Temple and Schur bounds for Cu₅Cr as a ring of 5 with one edge capped

Sites 1, 2, 3, 5, 6 are Cu²⁺ (s = 1/2); site 4 is Cr³⁺ (s = 3/2). H = Σ J Sᵢ·Sⱼ over 7 bonds (model values, cm⁻¹):
J = 100 on 1–6, 2–6
J = −20 on 1–2, 1–5, 2–3
J = 10 on 3–4
J = 8 on 4–5
Bound E(S), the lowest energy of total spin S, and find the ground state's spin.

Bounds are rounded outwards (lower ones down, upper ones up), and the squared elements w and the terms of Schur's sum are rounded up. Errors and differences come from the printed numbers.

With S(…) summing spins, H is H₀ = −20 S₁·S₂ + 100 S(1,2)·S₆ + 8 S(3,5)·S₄ plus V = −20 S₁·S₅ − 20 S₂·S₃ + 2 S₃·S₄. If S(1,2), S(1,2,6), S(3,5) and S(3,4,5) have spins a, b, c and d, H₀ has Kambe's levels ε = −60 a(a+1) + 50 b(b+1) − 4 c(c+1) + 4 d(d+1) − 37.5. Piece by piece,
  −20 S₁·S₅ ≥ −20×(1/2)×(1/2) = −5
  −20 S₂·S₃ ≥ −20×(1/2)×(1/2) = −5
  2 S₃·S₄ ≥ −2×(1/2)×(3/2 + 1) = −2.5
So V ≥ −5 − 5 − 2.5 = −12.5.

By Weyl, a sector's nth level is at least its nth ε − 12.5; ρ is this bound for n = 2. Its first Kambe state has ⟨H⟩ = η ≥ E, where each bond of V adds J × projection factors × the dot product of the groups it joins. V's squared elements w to other states follow from 6j symbols, and only nonzero ones are listed. Temple gives E ≥ η − Σw/(ρ − η) if η < ρ. The Schur complement gives E ≥ L if L < ρ and Σ w/(ε − 12.5 − L) ≤ η − L.

S = 0, 4 multiplets: (a, b, c, d) = (1, 1/2, 1, 1/2) at ε = −125, (0, 1/2, 1, 1/2) at −5, (1, 3/2, 1, 3/2) at 37, (1, 3/2, 0, 3/2) at 45.
  η = −125 − 20×(2/3)×(−1/3)×(−3/4) − 20×(2/3)×(−1/3)×(−3/4) + 2×(1/2)×(−5/2) = −805/6, between −134.1667 and −134.1666, and ρ = −17.5.
  To (1, 3/2, 1, 3/2) at 37: w = (−20 − 20)²×5/144 < 55.56
  Temple: E ≥ −134.1667 − 55.56/116.6666 ≥ −134.643.
  Schur: L = −134.517 works, as 55.56/159.017 ≤ 0.3494 ≤ 0.3503.

S = 1, 10 multiplets: (a, b, c, d) = (1, 1/2, 1, 1/2) at ε = −125, (1, 1/2, 1, 3/2) at −113, (1, 1/2, 0, 3/2) at −105, (0, 1/2, 1, 1/2) at −5, …
  η = −125 − 20×(2/3)×(−1/3)×(1/4) − 20×(2/3)×(−1/3)×(1/4) + 2×(1/2)×(−5/2) = −2255/18, between −125.2778 and −125.2777, and ρ = −125.5.
  To (1, 1/2, 1, 3/2) at −113: w = (−20 − 20)²×5/81 < 98.77
  To (0, 1/2, 0, 3/2) at 15: w = (−20 − 20)²×1/36 < 44.45
  To (1, 3/2, 1, 1/2) at 25: w = (−20 − 20)²×1/162 < 9.877
  To (1, 3/2, 1, 3/2) at 37: w = (−20 − 20)²×25/1296 < 30.87
  Temple fails, as η ≥ ρ.
  Schur: L = −135.62 works, as 98.77/10.12 + 44.45/138.12 + 9.877/148.12 + 30.87/160.12 ≤ 9.7599 + 0.3219 + 0.0667 + 0.1928 = 10.3413 ≤ 10.3422.

S = 2, 10 multiplets: (a, b, c, d) = (1, 1/2, 1, 3/2) at ε = −113, (1, 1/2, 0, 3/2) at −105, (1, 1/2, 1, 5/2) at −93, (0, 1/2, 1, 3/2) at 7, …
  η = −113 − 20×(2/3)×(2/15)×(3/4) − 20×(2/3)×(2/15)×(3/4) + 2×(1/2)×(−1) = −350/3, between −116.6667 and −116.6666, and ρ = −117.5.
  To (1, 1/2, 0, 3/2) at −105: w = (−2×20 + 2×20 − 15×2)²×1/240 = 3.75
  To (1, 1/2, 1, 5/2) at −93: w = (−20 − 20)²×1/25 = 64
  To (0, 1/2, 0, 3/2) at 15: w = (−20 − 20)²×1/80 = 20
  To (1, 3/2, 1, 1/2) at 25: w = (−20 − 20)²×5/288 < 27.78
  To (1, 3/2, 1, 3/2) at 37: w = (−20 − 20)²×1/225 < 7.112
  To (1, 3/2, 1, 5/2) at 57: w = (−20 − 20)²×7/800 = 14
  Temple fails, as η ≥ ρ.
  Schur: L = −121.916 works, as 3.75/4.416 + 64/16.416 + 20/124.416 + 27.78/134.416 + 7.112/146.416 + 14/166.416 ≤ 0.8492 + 3.8987 + 0.1608 + 0.2067 + 0.0486 + 0.0842 = 5.2482 ≤ 5.2493.

Diagonalization certifies −134.48032 ≤ E(0) ≤ −134.48031. Errors from that upper end, relative to η − E ≈ −134.1666 + 134.48031 = 0.31371, with Schur and Ritz keeping the lowest Kambe states exactly:
  Weyl: ≥ −137.5 (963%)
  Temple: ≥ −134.643 (52%)
  1 to 2 states: ≥ −134.517 (12%), ≤ −134.1666 (100%)
  3 states: ≥ −134.48032 (<0.01%), ≤ −134.48027 (0.013%)
Second-order perturbation theory, −134.1666 − 55.56/162 ≈ −134.510, is too low by 9.5% of η − E.

For other spins Weyl gives E(3) ≥ −105.5 from (1, 1/2, 1, 5/2), E(4) ≥ 44.5 from (1, 3/2, 1, 5/2). That leaves S = 0 and 1 open. With every sector diagonalized, E(0) ≤ −134.48031 and any other spin has E ≥ −130.4729, so 0 is lowest, by at least 4.00741 cm⁻¹.